A particle in a polyiamond of twelve triangles

▲A ▼B ▲C ·· ·· ··
▼D ▲E ▼F ▲G ▼H ▲I
·· ·· ▲J ▼K ·· ▼L

These equilateral triangles of side 1 are joined along their common edges. Bound the lowest eigenvalue λ₁ of the continuum −∇² with hard walls. How much must be known about the higher levels?

Bounds are rounded outwards (lower ones down, upper ones up), and the tabulated levels μ are rounded down and Ritz values up. Gaps come from the printed bounds.

The area is 3√3, so Faber–Krahn gives λ₁ ≥ 3.496. Along the three lattice directions, chord lengths ℓ are at most (3, 3, 2) in F and G; (3, 2, 2) in B, C, D, E and H; (2, 2, 2) in A. Each chord costs at least π²/ℓ², |∇ψ|² is 2/3 of the three squared derivatives' sum, and no triangle, listed or not, has a smaller Σ1/ℓ² than the first, so λ₁ ≥ (2π²/3)(1/9 + 1/9 + 1/4) ≥ 3.107.

Crouzeix–Raviart functions are linear on each triangle and match only at edge midpoints. Their lowest level μ obeys μu = 16u − 4s, where s sums u over the other edges of an edge's two triangles. By Collatz–Wielandt, the largest s/u for any positive u on the 12 inner edges bounds μ from below:

edge | u | s | s/u ≤
AB | 15 | 15 + 27 = 42 | 2.800
AD | 15 | 15 + 27 = 42 | 2.800
BC | 27 | 15 + 61 = 76 | 2.815
CF | 61 | 27 + 61 + 85 = 173 | 2.837
DE | 27 | 15 + 61 = 76 | 2.815
EF | 61 | 61 + 27 + 85 = 173 | 2.837
FG | 85 | 61 + 61 + 60 + 59 = 241 | 2.836
GH | 60 | 85 + 59 + 25 = 169 | 2.817
GK | 59 | 85 + 60 + 21 = 166 | 2.814
HI | 25 | 60 + 9 = 69 | 2.760
IL | 9 | 25 | 2.778
JK | 21 | 59 | 2.810

So μ ≥ 16 − 4×173/61 = 284/61, from CF and EF. Liu's bound 1/λ₁ ≤ 1/μ + (0.1893h)² allows for what such functions miss on triangles of side h. With h = 1 it gives λ₁ ≥ 3.990. From above, take a continuous piecewise linear ψ with these values on the lattice with h = 1/2, where dots lie on the wall:

     ·   ·   ·
   ·  11  12   ·
 ·  11  20  15   ·   ·   ·
   ·  12  15  10   4   1   ·
     ·   ·   ·   4   ·   0   ·
           ·   1   ·   ·   ·
         ·   ·   ·       ·

With Σψ² = 1514 and Σψψ′ = 2894 over neighbouring pairs, λ₁ ≤ 32(4542 − 2894)/(4542 + 2894) ≤ 7.092. On finer meshes, the same two methods give:

h | edges | μ | lower | upper | gap/upper | time
1/2 | 60 | 5.7226 | 5.443 | 7.089 | 23% | 7 ms
1/4 | 264 | 6.05505 | 5.974 | 6.507 | 8.2% | 10 ms
1/8 | 1104 | 6.169 | 6.147 | 6.326 | 2.8% | 20 ms
1/16 | 4512 | 6.210 | 6.204 | 6.268 | 1.0% | 0.1 s (also bounding λ₂ to λ₅)

The finest mesh also proves λ₂ ≥ ρ = 9.95. For a normalized trial state u of energy Λ < ρ and a field σ with div σ = −Λu, let η² = ∫|σ − ∇u|². Lehmann–Goerisch gives 1/λ₁ ≤ 1/Λ + ρη²/(Λ²(ρ − Λ)).

degree | triangles | η² | lower | upper Λ | gap/upper | time
2 | 48 | 0.105 | 6.04 | 6.32 | 4.4% | 7 ms
4 | 48 | 0.0222 | 6.190 | 6.250 | 0.96% | 10 ms
2 | 132, graded | 0.023 | 6.196 | 6.258 | 0.99% | 10 ms
4 | 216, graded | 0.000117 | 6.23549 | 6.23581 | 0.0051% | 30 ms

Keep degree 4 without grading, whose lowest Ritz values are 6.250, 10.12, 15.45 and 17.76. With n states, ρ must bound level n + 1 and exceed the n-th of these.

n | source of ρ | ρ | λ₁ ≥ | gap/6.250
1 | two equal discs (Krahn–Szegő) | 6.99 | 6.04 | 3.4%
1 | h = 1/2 | 8.07 | 6.152 | 1.6%
1 | h = 1/4 | 9.29 | 6.182 | 1.1%
1 | h = 1/16 | 9.95 | 6.190 | 0.96%
2 | h = 1/16 | 15.2 | 6.210 | 0.64%
4 | h = 1/16 | 18.0 | 6.214 | 0.58%